Free energy of the Ising antiferromagnet in a field on the triangular lattice with second neighbours

The infinite triangular lattice with second neighbours has a site at each integer (x,y). Sites that differ by (1,0), (0,1) or (1,−1) share a bond of type 1, and those that differ by (1,1), (2,−1) or (1,−2) share a bond of type 2. Each site has a spin + or −, and δᵢⱼ is 1 for equal spins and 0 otherwise, while uᵢ is 1 for + and 0 for −. The Boltzmann weight has a factor (3/4)^δᵢⱼ for each bond of type 1, (4/5)^δᵢⱼ for each bond of type 2 and (4/3)^uᵢ for each site. Up to a shift of the energy's zero, that is H = −ΣJσᵢσⱼ − hΣσᵢ with βJ₁ = −0.144, βJ₂ = −0.112 and βh = 0.144. Z sums these weights on a box of N sites with free boundaries. Bound p = lim (ln Z)/N, which is −βf per site.

Bounds are rounded outwards (lower ones down, upper ones up). Gaps and percentages come from the printed numbers, unless stated otherwise.

Give the states +, − independent probabilities (8/15, 7/15) on every site. By Gibbs–Bogoliubov, p is at least any state's entropy plus its mean log weight, here 0.69092 + (113/75) ln(3/4) + (113/75) ln(4/5) + (8/15) ln(4/3), so p ≥ 0.0747.

Order the sites by y, then x, and write the weight as a product of one factor W per site, which depends on that site and on a few earlier ones, its shield. Summing over the last site turns its W into a number R(shield), and so on backwards, so each site multiplies Z by between min R and max R. Moving a positive factor from some sites in one W to their translates in another leaves p unchanged, and can make R more even. Site 0 is the origin, and its shield is the first k of 1, 2, … = (−1,0), (2,−1), (1,−1), (0,−1), (−1,−1), (1,−2), (−2,0), (3,−1), (2,−2), (−3,0), (4,−1), (3,−2), (−4,0).

With nothing moved, only the sites that interact with site 0 matter.
W = (3/4)^(−u₀ + δ₀₁ + δ₀₃ + δ₀₄) · (4/5)^(δ₀₂ + δ₀₅ + δ₀₆). The 64 sums run from R(++−−++) = 0.512 + 0.563 = 1.075 to R(−−−−−−) = 1.333 + 0.216 = 1.549.
Hence, rounding outwards, 1.074 ≤ e^p ≤ 1.550, and 0.071 ≤ p ≤ 0.439.

At k = 6, move factors from 3,6 to 0,4; 4,5 to 0,1; 5,6 to 0,2 and 3 to 0.
W = (3/4)^(−u₀ + δ₀₁ + δ₀₃ + δ₀₄) · (4/5)^(δ₀₂ + δ₀₅ + δ₀₆) · (15/14)^(−u₀ + u₃ + δ₀₂ + δ₀₄ − δ₃₆ − δ₅₆) · (18/17)^(δ₀₁ − δ₄₅). The 64 sums run from R(−+−+++) = 0.484 + 0.525 = 1.009 to R(−−+−+−) = 0.800 + 0.469 = 1.269.
Hence, rounding outwards, 1.008 ≤ e^p ≤ 1.269, and 0.007 ≤ p ≤ 0.239.

Next, arbitrary moved factors are optimized for each side separately, the lower one by a local search. The upper bound is then the Markov entropy decomposition, which replaces the entropy per site by that of a site given its shield. Gaps are relative to Δ = p − 0.0707, the gain over uniformly random states, which is 0.0397 at the midpoint of the best bounds.
k | shield states | p ≥ | p ≤ | gap/Δ | time
6 | 64 | 0.080 | 0.140 | 151% | 0.2 s
7 | 128 | 0.092 | 0.128 | 91% | 0.2 s
8 | 256 | 0.092 | 0.128 | 91% | 0.3 s
9 | 512 | 0.100 | 0.120 | 50% | 0.5 s
10 | 1,024 | 0.1061 | 0.1140 | 20% | 0.8 s
11 | 2,048 | 0.1062 | 0.1136 | 19% | 2 s
12 | 4,096 | 0.1095 | 0.1114 | 4.8% | 6 s
13 | 8,192 | 0.1095 | 0.1113 | 4.5% | 29 s

Adding (3,−2) at k = 12 divides the gap by 3.9, while adding (3,−1) at k = 8 doesn't change it to the digits shown. The Bethe approximation, 0.1241, lies 32% of Δ above the best upper bound. At k = 9, the upper bound is 0.439 with nothing moved, 0.342 with one-site factors, 0.121 with pairs, still 0.121 with triples and 0.120 with four-site factors, as with all factors. Leaving one site that doesn't interact with site 0 out of the k = 9 shield raises the unrounded upper bound by these shares of Δ: (−2,0) 27%, (3,−1) 1.7%, (2,−2) 20%.

The local distribution that attains the k = 13 upper bound has, uncertified, ⟨δᵢⱼ⟩ = 0.460 on type 1, ⟨δᵢⱼ⟩ = 0.459 on type 2 and ⟨uᵢ⟩ = 0.527, against 0.502, 0.502 and 0.533 in the product state. With the weight (4/3)^(uᵢ) changed to w^(uᵢ), w = 40/33 gives p ≤ 0.0616 and w = 22/15 gives p ≤ 0.1620. As p is convex in ln w, with slope ⟨uᵢ⟩, chords to p ≥ 0.1095 prove 0.502 ≤ ⟨uᵢ⟩ ≤ 0.551, averaged over sites.